Power iteration with two-sided bounds for two bosons and an impurity on a square

The bonds ⟨ij⟩ are 1–2, 1–4, 2–3, 3–4. Two bosons hop with amplitude −t and an impurity with −t′. Two bosons on one site have energy U, and each boson on the impurity's site adds V. Enclose the lowest eigenvalue E₀ for
  (a) t = 2; t′ = 1; U = 8; V = 2
  (b) t = 2; t′ = 3; U = −4; V = −1
  (c) t = 1; t′ = 3; U = 3; V = 1

Bounds are rounded outwards (lower ones down, upper ones up). Percentages come from the rounded numbers as printed.

(a) Let ψ depend on the particles' sites, in the order named. No off-diagonal element is positive, so by Perron–Frobenius some ground state is nonnegative and has every symmetry. Up to the site permutations (1 2 3 4) and (1 3), and exchanging the bosons, the amplitudes (with their weights) are ψ₁ on [1,1,1] (4), ψ₂ on [1,1,2] (8), ψ₃ on [1,1,3] (4), ψ₄ on [1,2,1] (16), ψ₅ on [1,2,3] (16), ψ₆ on [1,3,1] (8), ψ₇ on [1,3,2] (8). The weight w counts the configurations that share an amplitude. H is symmetric for the squared norm Σ wψ², and ⟨H⟩ = Σ wψ(Hψ)/Σ wψ². On the amplitudes, H acts as
  (Hψ)₁ = 12ψ₁ − 2ψ₂ − 8ψ₄
  (Hψ)₂ = −ψ₁ + 8ψ₂ − ψ₃ − 4ψ₄ − 4ψ₅
  (Hψ)₃ = −2ψ₂ + 8ψ₃ − 8ψ₅
  (Hψ)₄ = −2ψ₁ − 2ψ₂ + ψ₄ − ψ₅ − 2ψ₆ − 2ψ₇
  (Hψ)₅ = −2ψ₂ − 2ψ₃ − ψ₄ − ψ₅ − 2ψ₆ − 2ψ₇
  (Hψ)₆ = −4ψ₄ − 4ψ₅ + 2ψ₆ − 2ψ₇
  (Hψ)₇ = −4ψ₄ − 4ψ₅ − 2ψ₆

For any positive ψ, E₀ lies between the least and the greatest ratio Hψ/ψ (Collatz–Wielandt), taken entry by entry. A well-chosen constant minus H amplifies the ground state. Apply 9 − H repeatedly, removing common factors. Each row gives valid bounds, rounded outwards, with the first entry that sets each, and the best are kept:
ψ | Hψ | least ratio | greatest ratio
(1, 1, 1, 1, 1, 1, 1) | (2, −2, −2, −8, −10, −8, −10) | −10.0000 (ψ₅) | 2.0000 (ψ₁)
(7, 11, 11, 17, 19, 17, 19) | (−74, −74, −86, −110, −152, −148, −178) | −10.5715 (ψ₁) | −6.4705 (ψ₄)
(137, 173, 185, 263, 323, 301, 349) | (−806, −1282, −1450, −1980, −2602, −2440, −2946) | −8.4413 (ψ₇) | −5.8832 (ψ₁)
The last ψ has ⟨H⟩ = −39168704/4926592 ≤ −7.9504.

Hence −8.4413 ≤ E₀ ≤ −7.9504, a gap of 6.2% of the trial energy's depth below the best unsymmetrized configuration (at 0). Numerically (uncertified) E₀ ≈ −7.9676, so the lower bound has 96% of the slack.

(b) Now
  (Hψ)₁ = −6ψ₁ − 6ψ₂ − 8ψ₄
  (Hψ)₂ = −3ψ₁ − 4ψ₂ − 3ψ₃ − 4ψ₄ − 4ψ₅
  (Hψ)₃ = −6ψ₂ − 4ψ₃ − 8ψ₅
  (Hψ)₄ = −2ψ₁ − 2ψ₂ − 4ψ₄ − 3ψ₅ − 2ψ₆ − 2ψ₇
  (Hψ)₅ = −2ψ₂ − 2ψ₃ − 3ψ₄ − 3ψ₅ − 2ψ₆ − 2ψ₇
  (Hψ)₆ = −4ψ₄ − 4ψ₅ − ψ₆ − 6ψ₇
  (Hψ)₇ = −4ψ₄ − 4ψ₅ − 6ψ₆

Apply −4 − H repeatedly:
ψ | Hψ | least ratio | greatest ratio
(1, 1, 1, 1, 1, 1, 1) | (−20, −18, −18, −15, −14, −15, −14) | −20.0000 (ψ₁) | −14.0000 (ψ₅)
(16, 14, 14, 11, 10, 11, 10) | (−268, −230, −220, −176, −161, −155, −150) | −16.7500 (ψ₁) | −14.0909 (ψ₆)
(204, 174, 164, 132, 121, 111, 110) | (−3324, −2812, −2668, −2089, −1877, −1783, −1678) | −16.2942 (ψ₁) | −15.2545 (ψ₇)
The last ψ has ⟨H⟩ = −19482680/1224664 ≤ −15.9085.

Hence −16.2942 ≤ E₀ ≤ −15.9085, a gap of 3.9% of the trial energy's depth below the best unsymmetrized configuration (at −6). Numerically E₀ ≈ −15.9194, so the lower bound has 97% of the slack.

(c) Now
  (Hψ)₁ = 5ψ₁ − 6ψ₂ − 4ψ₄
  (Hψ)₂ = −3ψ₁ + 3ψ₂ − 3ψ₃ − 2ψ₄ − 2ψ₅
  (Hψ)₃ = −6ψ₂ + 3ψ₃ − 4ψ₅
  (Hψ)₄ = −ψ₁ − ψ₂ − 2ψ₄ − 3ψ₅ − ψ₆ − ψ₇
  (Hψ)₅ = −ψ₂ − ψ₃ − 3ψ₄ − 3ψ₅ − ψ₆ − ψ₇
  (Hψ)₆ = −2ψ₄ − 2ψ₅ + ψ₆ − 6ψ₇
  (Hψ)₇ = −2ψ₄ − 2ψ₅ − 6ψ₆

Apply 3 − H repeatedly:
ψ | Hψ | least ratio | greatest ratio
(1, 1, 1, 1, 1, 1, 1) | (−5, −7, −7, −9, −10, −9, −10) | −10.0000 (ψ₅) | −5.0000 (ψ₁)
(8, 10, 10, 12, 13, 12, 13) | (−68, −74, −82, −106, −120, −116, −122) | −9.6667 (ψ₆) | −7.4000 (ψ₂)
(92, 104, 112, 142, 159, 152, 161) | (−732, −902, −924, −1270, −1432, −1416, −1514) | −9.4038 (ψ₇) | −7.9565 (ψ₁)
The last ψ has ⟨H⟩ = (−269376 − 750464 − 413952 − 2885440 − 3643008 − 1721856 − 1950032)/(33856 + 86528 + 50176 + 322624 + 404496 + 184832 + 207368) ≤ −9.0195.

Hence −9.4038 ≤ E₀ ≤ −9.0195, a gap of 4.3% of the trial energy's depth below the best unsymmetrized configuration (at 0). Numerically E₀ ≈ −9.0374, so the lower bound has 95% of the slack.